²⁰⁰Pb in the i13/2–p3/2–f5/2–p1/2 shell model with a Gaussian force

²⁰⁰Pb is modelled as 18 neutrons outside an inert ¹⁸²Pb core, in the finite basis of the orbits 0i13/2, 2p3/2, 1f5/2 and 2p1/2 at ε = 0, 0.7, 1 and 1.6 MeV. They interact only through the force v exp(−r₁₂²/(0.8 b)²), for oscillator orbitals of length b, with v = −32 MeV in spin singlets and −8 MeV in triplets. Bound the ground-state energy E, the lowest of 81,273 levels.

Bounds are rounded outwards (lower ones down, upper ones up). Gaps come from the printed numbers, and each set of other percentages is rounded to sum to 100%, counting any unlisted rest.

Some diagonal elements of the interaction V, in MeV:
i13/2–i13/2, J = 0, 2, 4, 6, 8, 10, 12: −1.18, −0.61, −0.32, −0.21, −0.16, −0.14, −0.12
i13/2–p3/2, J = 5…8: −0.36, −0.06, −0.13, −0.08
i13/2–f5/2, J = 4…9: −0.17, −0.12, −0.07, −0.15, −0.06, −0.43
p3/2–p3/2, J = 0, 2: −0.90, −0.34
p3/2–f5/2, J = 1…4: −0.14, −0.18, −0.11, −0.42
f5/2–f5/2, J = 0, 2, 4: −0.79, −0.30, −0.15
Between J = 0 pairs in i13/2, p3/2, f5/2, p1/2, V ≈ [−1.18, −0.24, −0.35, −0.16; −0.24, −0.90, −0.33, −0.56; −0.35, −0.33, −0.79, −0.25; −0.16, −0.56, −0.25, −0.50].

Average over all determinants of (i13/2)¹⁴ (p3/2)⁴. Pair counts times means of the unrounded V are 91·(−0.205) for i13/2–i13/2, 56·(−0.143) for i13/2–p3/2 and 6·(−0.430) for p3/2–p3/2. With Σε = 2.8, this centroid gives E ≤ −26.44.

H is the sum over 153 pairs of V + (ε₁ + ε₂)/17, whose lowest eigenvalues are at least −1.738 (J = 0⁺), −0.929 (J = 2⁺), −0.891 (J = 0⁺), −0.545 (J = 2⁺), −0.431 (J = 4⁺), −0.394 (J = 0⁺), −0.369 (J = 9⁻) and −0.360 (J = 5⁻). So E ≥ 153·(−1.738) ≥ −265.92. By Yang's bound one pair state holds at most 18·10/(2·26) = 45/13 pairs, so filling the multiplets gives E ≥ (45/13)·(−1.738) + (225/13)·(−0.929) + (45/13)·(−0.891) + (225/13)·(−0.545) + (405/13)·(−0.431) + (45/13)·(−0.394) + (855/13)·(−0.369) + (144/13)·(−0.360) ≥ −77.66.

Minimizing ⟨H⟩ over two-body density matrices that obey necessary conditions gives a lower bound. Coupled to good angular momentum, the matrix has 67 entries. D, Q and G require ⟨O†O⟩ ≥ 0 for O = aa, a†a† and a†a, and T1 and T2 require ⟨O†O + OO†⟩ ≥ 0 for a†a†a† and a†a†a, in blocks labelled by the rank and parity of O. Where a row's optimum clearly violates a block not yet imposed, one is named.
conditions | blocks, largest size | E ≥ | gap | violated eigenvalue | time
D | 15, 6 | −265.829 | 14515% | G(1⁺): −21 | 20 ms
DQ | 30, 6 | −67.271 | 2393% | G(1⁺): −3.0 | 40 ms
DG | 35, 9 | −29.075 | 61% | Q(2⁺): −0.30 | 60 ms
DQG | 50, 9 | −28.658 | 35% | T2(3/2⁻): −0.29 | 70 ms
+T1 | 80, 16 | −28.609 | 32% | T2(3/2⁻): −0.19 | 0.1 s
+T2 | 115, 50 | −28.152 | 4.5% | – | 1 s
From above, Hartree–Fock (0.1 s) gives −26.732, seniority 0 (20 states, 10 ms) gives −28.047 and diagonalization in the better parity sector (40,757 states, 6 s) gives −28.078. So −28.152 ≤ E ≤ −28.078 MeV, with the lower bound from the +T2 row, whose own certificate isn't printed. Gaps to that upper bound are shares of 1.638 MeV, the trial state's gain below the centroid.

In the trial state, the DQG certificate's squares make up its gap of 0.580 MeV (Q 67%, G 33%). Of its 20 G blocks, these matter most. Listed, from unrounded values, are the lowest eigenvalue at the DQ optimum, the MeV lost if the block is dropped, its squares' value in the trial state, and the main transitions in its leading square.
block | eigenvalue | loss | value | transitions
(1⁺) | −3.00 | 4.0 | 0.03 | 57% i13/2→i13/2, 21% p3/2→p3/2, 6% p1/2→p3/2
(3⁺) | −2.99 | 0.36 | 0.01 | 98% i13/2→i13/2
(4⁻) | −1.62 | 0.19 | 0.003 | 93% f5/2→i13/2, 7% i13/2→f5/2
(2⁺) | −3.00 | 0.14 | 0.09 | 31% p1/2→f5/2, 25% p3/2→f5/2, 16% p1/2→p3/2
(5⁻) | −1.86 | 0.053 | 0.03 | 55% p3/2→i13/2, 24% f5/2→i13/2, 16% i13/2→p3/2
(5⁺) | −2.23 | 0.026 | 0.002 | 96% i13/2→i13/2, 4% f5/2→f5/2
(6⁻) | −1.86 | 0.015 | 0.01 | 50% p1/2→i13/2, 27% f5/2→i13/2, 15% p3/2→i13/2
(7⁻) | −1.86 | 0.011 | 0.01 | 51% p1/2→i13/2, 30% f5/2→i13/2, 12% p3/2→i13/2

The orbits' occupations (uncertified), and the number of pairs in the fullest J = 0 state, with I the total spin:
optimum | i13/2 | p3/2 | f5/2 | p1/2 | pairs | ⟨I²⟩
DQ | 11.22 | 2.01 | 3.77 | 1.00 | 28.28 | −979.3
DQG | 11.67 | 2.35 | 3.28 | 0.70 | 2.73 | 0.005
+T1 | 11.33 | 2.59 | 3.37 | 0.71 | 2.79 | 0.01
+T2 | 12.66 | 2.27 | 2.70 | 0.37 | 2.51 | 0.7
Hartree–Fock | 14.00 | 1.72 | 2.10 | 0.18 | 1.00 | 11.2
seniority 0 | 13.05 | 2.14 | 2.50 | 0.31 | 2.45 | 0
diagonalization | 12.91 | 2.19 | 2.56 | 0.33 | 2.49 | 0

With ⟨H⟩ ≤ −28.07 added, the last rung proves that the lowest state has, on average, 11.77 to 13.47 nucleons in i13/2, 1.59 to 2.94 in p3/2, 1.97 to 3.36 in f5/2 and 0.12 to 0.71 in p1/2. So p3/2 holds at least 1.06 fewer than the 4 of simple filling.